Bose–Hubbard model on the zigzag chain at fixed chemical potential: moment bootstrap

Each site of the infinite zigzag chain (short bonds join i to i + 1, and long bonds i to i + 2) holds any number of bosons, n = b†b. A site has 2 short bonds and 2 long bonds.
H = −Σ_short (b_i†b_j + h.c.) − 0.1 Σ_long (b_i†b_j + h.c.) + (5/2) Σ n_i(n_i − 1) − 2 Σ n_i.
Bound e, the lowest energy per site over all particle numbers.

Bounds and proved ranges are rounded outwards (lower ends down, upper ends up). Gaps come from the rounded bounds.

For a first lower bound, dropping (b_i − b_j)†(b_i − b_j) ≥ 0 from every bond leaves (5/2)n(n − 1) − 4.2n on each site. For n = 0, 1, 2, … this convex function starts 0, −4.2, −3.4, 2.4, so e ≥ −4.2.

Trial states give the upper bounds −2.770 from a mean-field product with ⟨n⟩ = 1.15 and |⟨b⟩| = 0.94; −2.874 from a product of clusters of 4 sites; −2.909, −2.943, −2.946 and −2.946 from matrix-product states of bond dimension 2, 4, 8 and 12.

The bootstrap works with the moments of a large periodic lattice's ground state, which stays a ground state when averaged over the space group, complex conjugation and the global phase. Let 1 be a neighbour of site 0 across a short bond and 2 be a neighbour across a long bond, and average over the choices. Then
e = −2⟨n⟩ + (5/2)⟨b†²b²⟩ − 2⟨b₀†b₁⟩ − 0.2⟨b₀†b₂⟩.
Minimizing this under constraints that the ground state obeys gives a lower bound. For any operators O, the matrix ⟨O†O′⟩ is positive (positivity), and ⟨[H, O]⟩ = 0 (stationarity). As no O can lower the energy, the matrix G(O, O′) = ½⟨O†[H, O′] + O′†[H, O]⟩ is positive too (stability). For example,
G(b, b) = 2⟨n⟩ − 5⟨b†²b²⟩ + 2⟨b₀†b₁⟩ + 0.2⟨b₀†b₂⟩
G(b†, b†) = −2 + 8⟨n⟩ + 5⟨b†²b²⟩ − 2⟨b₀†b₁⟩ − 0.2⟨b₀†b₂⟩
G(n, n) = 2⟨b₀†b₁⟩ + 0.2⟨b₀†b₂⟩
G(b², b²) = −⟨b†²b²⟩ − 10⟨b†³b³⟩ + 4⟨b₀†²b₀b₁⟩ + 0.4⟨b₀†²b₀b₂⟩
G(b†b², b†b²) = −3⟨b†²b²⟩ − 13⟨b†³b³⟩ − 5⟨b†⁴b⁴⟩ + 4⟨b₀†²b₀b₁⟩ + 0.4⟨b₀†²b₀b₂⟩ + 2⟨b₀†³b₀²b₁⟩ + 0.2⟨b₀†³b₀²b₂⟩
G(b†², b†²) = 2 + 64⟨n⟩ + 61⟨b†²b²⟩ + 10⟨b†³b³⟩ − 8⟨b₀†b₁⟩ − 0.8⟨b₀†b₂⟩ − 4⟨b₀†²b₀b₁⟩ − 0.4⟨b₀†²b₀b₂⟩
G(b, b†b²) = −3⟨b†²b²⟩ − 5⟨b†³b³⟩ + 2⟨b₀†²b₀b₁⟩ + 0.2⟨b₀†²b₀b₂⟩

The first rung is positivity for the operators 1, b₀², b₀³, and b, b† and n on site 0 and its 4 neighbours. Later rungs add stationarity and stability, which grow with the moments in use, and these groups of operators with their adjoints (not counting any that the first rung has):
hops (8 operators): b_i†b_j, n_j on bonds at site 0
far (48 operators): b within seven steps
two-step (20 operators): b_i†b_k for two-step paths that contain site 0, other than the hops
cubics (42 operators): b_i, n_i b_i, n_i b_j, b_i†b_j² on the hops' bonds
pairs (17 operators): b_i², b_i b_j there
quartics (25 operators): b_i†²b_i², b_i†²b_i b_j, n_i n_j there
integers: ⟨O†(n₀ − m)(n₀ − m − 1)O′⟩ is positive, for m = 0…3 and O of degree 2 or less
Each dual certificate is checked in interval arithmetic. Its residual is controlled by a priori bounds ⟨b†ᵏbᵏ⟩ ≤ 1.9, 1.6, 1.1, 0.90, … for k = 1, 2, …, which follow from G(bᵏ, bᵏ) ≥ 0.

Each row keeps the earlier constraints. Where there was a choice, the first column shows the gap that each candidate would leave, and the best was taken. Gaps to −2.946 are relative to the size of the best trial state's hopping energy, which is 2.01.
gap if added | added | moments | largest matrix | e ≥ | gap | seconds (other candidates excluded)
– | first rung | 11 | 6 | −4.490 | 77% | 0.03
– | stationarity and stability | 17 | 6 | −4.490 | 77% | 0.03
hops 13%, far 77%, two-step 18%, cubics 13%, pairs 77%, quartics 51%, integers 62% | hops | 84 | 14 | −3.213 | 13% | 0.06
far 13%, two-step 11%, cubics 7.8%, pairs 8.7%, quartics 5.7%, integers 13% | quartics | 221 | 39 | −3.061 | 5.7% | 0.1
far 5.7%, two-step 3.9%, cubics 5.3%, pairs 5.7%, integers 5.6% | two-step | 407 | 59 | −3.025 | 3.9% | 0.3
far 3.9%, cubics 3.5%, pairs 3.8%, integers 3.9% | cubics | 589 | 59 | −3.017 | 3.5% | 0.9
far 2.7%, pairs 3.5%, integers 3.3% | far | 1170 | 59 | −3.001 | 2.7% | 5
pairs 2.7%, integers 2.6% | integers | 1191 | 59 | −2.999 | 2.6% | 6
– | pairs | 1191 | 59 | −2.998 | 2.6% | 6
The last rung has 175 stationarity equations. Its gap is 7.0% without stability, 4.8% without quartics, 3.6% without cubics, 3.5% without hops, 3.5% without two-step, 3.3% without far, 2.7% without stationarity, 2.7% without integers and still 2.6% without pairs.

Some optimal moments of the first and last rungs follow. They are uncertified, and quantities at an optimum use their unrounded values. Extremizing a moment on the last rung, with the energy held below the best trial state's, proves a range for it. A dash marks a first-rung moment that isn't in e, or a range that wasn't calculated.
moment | first rung | last rung | proved range
⟨n⟩ | 1.34 | 1.17 | 1.06 to 1.29
⟨b†²b²⟩ | 0.46 | 0.54 | 0.36 to 0.75
⟨b₀†b₁⟩ | 1.34 | 0.93 | 0.79 to 1.04
⟨b₀†b₂⟩ | 1.340 | 0.822 | –
⟨n₀n₁⟩ | – | 1.250 | –
⟨b†³b³⟩ | – | 0.075 | –
At the last optimum, G(b, b†b²)² ≤ G(b, b) G(b†b², b†b²) reads 0.425² ≤ 1.64 × 0.875. The density is strictly between 1 and 2, which excludes a Mott insulator of integer filling. Maximizing e under the same constraints, with no trial state, gives e ≤ −2.019. In all, −2.998 ≤ e ≤ −2.946. Fitted to the last rung's moments, the operator A ≈ b₀ + 0.95n₀b₀ − 0.72 Σ_short b_j + 0.33 Σ_long b_j + 0.01n₀ Σ_short b_j − 0.026n₀ Σ_long b_j − 0.7 Σ_short n_j b_j + 0.12 Σ_long n_j b_j has ⟨A†A⟩ = 0.0046 before rounding, against 1.2 for its first term alone, so its square is a nearly tight constraint.

With stationarity, stability, hops, quartics and two-step added, at other chemical potentials:
coefficient of Σ n | e ≥ | trial state's e | ⟨n⟩
1/2 | −0.715 | −0.645 | 0.48 to 0.82
−3/4 | −1.733 | −1.639 | 0.73 to 1.07
−13/4 | −4.661 | −4.565 | 1.23 to 1.59
−9/2 | −6.64 | −6.51 | 1.49 to 1.85